The order of the low levels of Li₂H₂⁶⁺ (butterfly, R = 1.25 bohr)

Two electrons move in the continuum around fixed nuclei: two equilateral triangles of side R share the edge H(1)–H(2) and have their tips at Li(1) and Li(2), with a dihedral angle of 120°, where R = 1.25. In atomic units Ĥ = h₁ + h₂ + 1/r₁₂, with h = −∇²/2 − 1/r_H(1) − 1/r_H(2) − 3/r_Li(1) − 3/r_Li(2). Energies omit the nuclear repulsion, 1/1.25 + 4·3/1.25 + 9/1.875 = 15.2. The point group is C2v, with H(1) at (0.63, 0, −0.41), H(2) at (−0.63, 0, −0.41), Li(1) at (0, 0.94, 0.14) and Li(2) at (0, −0.94, 0.14). Levels are numbered 1¹A₁, 2¹A₁, … in each sector. How much of their order can be proved?

Bounds are rounded outwards (lower ones down, upper ones up). Gaps come from the printed numbers.

The states of h below −2.06 are counted by the eigenvalues above 1 of its Birman–Schwinger kernel. Expanding that in 1540 Sturmians, with a bound on the rest, shows that eigenvalue number 18 is at most 0.972, so there are only 17: 8×a₁ + 4×b₂ + 4×b₁ + a₂. Gaussian orbitals |i⟩ approximate those, and 5×a₁ + 3×b₂ + a₂ + 2×b₁ more allow for correlation. Bounds on their residuals prove h ≥ Σ eᵢ|i⟩⟨i| − 2.06(1 − P), where P projects on all 28. These are the main ones used below, with their radius about the centre of charge, their mean inverse distance from each kind of centre (which shows where they sit) and their e:

orbital | √⟨r²⟩ | ⟨1/r_H(1)⟩ | ⟨1/r_Li(1)⟩ | e
1a₁ | 0.985 | 0.92 | 1.65 | −8.008
1b₂ | 1.07 | 0.81 | 1.84 | −7.596
2a₁ | 1.07 | 1.25 | 1.08 | −5.104
1b₁ | 1.21 | 1.13 | 0.78 | −4.649
3a₁ | 1.3 | 0.76 | 0.86 | −4.182
4a₁ | 1.9 | 0.62 | 0.67 | −3.436
2b₂ | 1.6 | 0.71 | 0.77 | −3.364
1a₂ | 1.6 | 0.69 | 0.76 | −3.345

Without repulsion a configuration has its bare energy, the sum of its e. A state with an electron outside P is only known to lie above −8.008 − 2.06 = −10.068, a ceiling on every bound from these orbitals. Bazley's projection restores part of the repulsion: by Cauchy–Schwarz, 1/r₁₂ is at least the operator that is (Q r₁₂ Q)⁻¹ on a set Q of configurations and 0 elsewhere, so that replacement lowers every level. Here Q holds all 784 products, and the true Ĥ in the same space gives upper bounds (12 s). Each gap is relative to the level's distance below the one-electron ion at −8.001.

level | leading configuration (uncertified) | its bare energy | lower | upper | gap
1¹A₁ | (1a₁)² 80% | −8.008 − 8.008 = −16.016 | −15.166 | −15.134 | 0.45%
1³B₂ | 1a₁ 1b₂ over 99% | −8.008 − 7.596 = −15.604 | −15.016 | −14.995 | 0.30%
1¹B₂ | 1a₁ 1b₂ 96% | −8.008 − 7.596 = −15.604 | −14.080 | −13.927 | 2.6%
2¹A₁ | (1b₂)² 76% | −7.596 − 7.596 = −15.192 | −13.913 | −13.771 | 2.5%
1³A₁ | 1a₁ 2a₁ 99% | −8.008 − 5.104 = −13.112 | −12.345 | −12.319 | 0.60%
3¹A₁ | 1a₁ 2a₁ 91% | −8.008 − 5.104 = −13.112 | −12.123 | −12.030 | 2.3%
2³B₂ | 1b₂ 2a₁ 98% | −7.596 − 5.104 = −12.700 | −11.960 | −11.932 | 0.71%
1³B₁ | 1a₁ 1b₁ 98% | −8.008 − 4.649 = −12.657 | −11.960 | −11.928 | 0.81%
1¹B₁ | 1a₁ 1b₁ 97% | −8.008 − 4.649 = −12.657 | −11.869 | −11.809 | 1.6%
2¹B₂ | 1b₂ 2a₁ 89% | −7.596 − 5.104 = −12.700 | −11.772 | −11.690 | 2.2%
1³A₂ | 1b₂ 1b₁ 97% | −7.596 − 4.649 = −12.245 | −11.549 | −11.516 | 0.94%
1¹A₂ | 1b₂ 1b₁ 94% | −7.596 − 4.649 = −12.245 | −11.541 | −11.502 | 1.1%
2³A₁ | 1a₁ 3a₁ 97% | −8.008 − 4.182 = −12.190 | −11.481 | −11.458 | 0.67%
4¹A₁ | 1a₁ 3a₁ 93% | −8.008 − 4.182 = −12.190 | −11.367 | −11.310 | 1.7%
3³B₂ | 1b₂ 3a₁ 91% | −7.596 − 4.182 = −11.778 | −11.086 | −11.063 | 0.75%
3¹B₂ | 1b₂ 3a₁ 80% | −7.596 − 4.182 = −11.778 | −11.029 | −10.977 | 1.7%
3³A₁ | 1a₁ 4a₁ 96% | −8.008 − 3.436 = −11.444 | −10.899 | −10.877 | 0.76%
5¹A₁ | 1a₁ 4a₁ 93% | −8.008 − 3.436 = −11.444 | −10.855 | −10.820 | 1.2%
4³B₂ | 1a₁ 2b₂ 83% | −8.008 − 3.364 = −11.372 | −10.715 | −10.680 | 1.3%
2³A₂ | 1a₁ 1a₂ 96% | −8.008 − 3.345 = −11.353 | −10.706 | −10.669 | 1.4%

The same calculation puts every other level at −10.654 or above, so exactly 10·1 + 10·3 = 40 states lie lower, counting each level's spin and spatial degeneracy. The proved order is 1¹A₁ < 1³B₂ < 1¹B₂ < 2¹A₁ < 1³A₁ < 3¹A₁ < {2³B₂, 1³B₁} < 1¹B₁ < 2¹B₂ < {1³A₂, 1¹A₂} < 2³A₁ < 4¹A₁ < 3³B₂ < 3¹B₂ < 3³A₁ < 5¹A₁ < {4³B₂, 2³A₂}, with overlapping enclosures in braces. Repulsion puts 1¹B₁ below 2¹B₂, although 1a₁ 1b₁ starts 0.043 above 1b₂ 2a₁.

Separate Temple–Lehmann bounds with correlated Gaussians narrow 1¹A₁ to [−15.1356512, −15.1356176], 1³B₂ to [−14.9963111, −14.9962739], 1¹B₂ to [−13.9386058, −13.9385758] and 2¹A₁ to [−13.78223, −13.78206].

Where one configuration makes up at least half of both a triplet and a singlet of the same symmetry, the best of these enclosures test Hund's rule. The means are those of the pure configuration in each spin:

configuration | levels | ⟨r₁₂⟩ | ⟨1/r₁₂⟩ | singlet − triplet | lower level
1a₁ 1b₂ | 1³B₂, 1¹B₂ | 1.80, 0.755 | 0.599, 1.81 | [1.0576681, 1.0577353] | triplet
1a₁ 2a₁ | 1³A₁, 3¹A₁ | 1.42, 1.29 | 0.804, 1.11 | [0.196, 0.315] | triplet
1b₂ 2a₁ | 2³B₂, 2¹B₂ | 1.52, 1.31 | 0.773, 1.06 | [0.160, 0.270] | triplet
1a₁ 1b₁ | 1³B₁, 1¹B₁ | 1.54, 1.39 | 0.744, 0.901 | [0.059, 0.151] | triplet
1b₂ 1b₁ | 1³A₂, 1¹A₂ | 1.53, 1.52 | 0.749, 0.808 | [−0.025, 0.047] | undecided
1a₁ 3a₁ | 2³A₁, 4¹A₁ | 1.55, 1.44 | 0.755, 0.926 | [0.091, 0.171] | triplet
1b₂ 3a₁ | 3³B₂, 3¹B₂ | 1.58, 1.50 | 0.757, 0.876 | [0.034, 0.109] | triplet
1a₁ 4a₁ | 3³A₁, 5¹A₁ | 1.98, 1.94 | 0.594, 0.687 | [0.022, 0.079] | triplet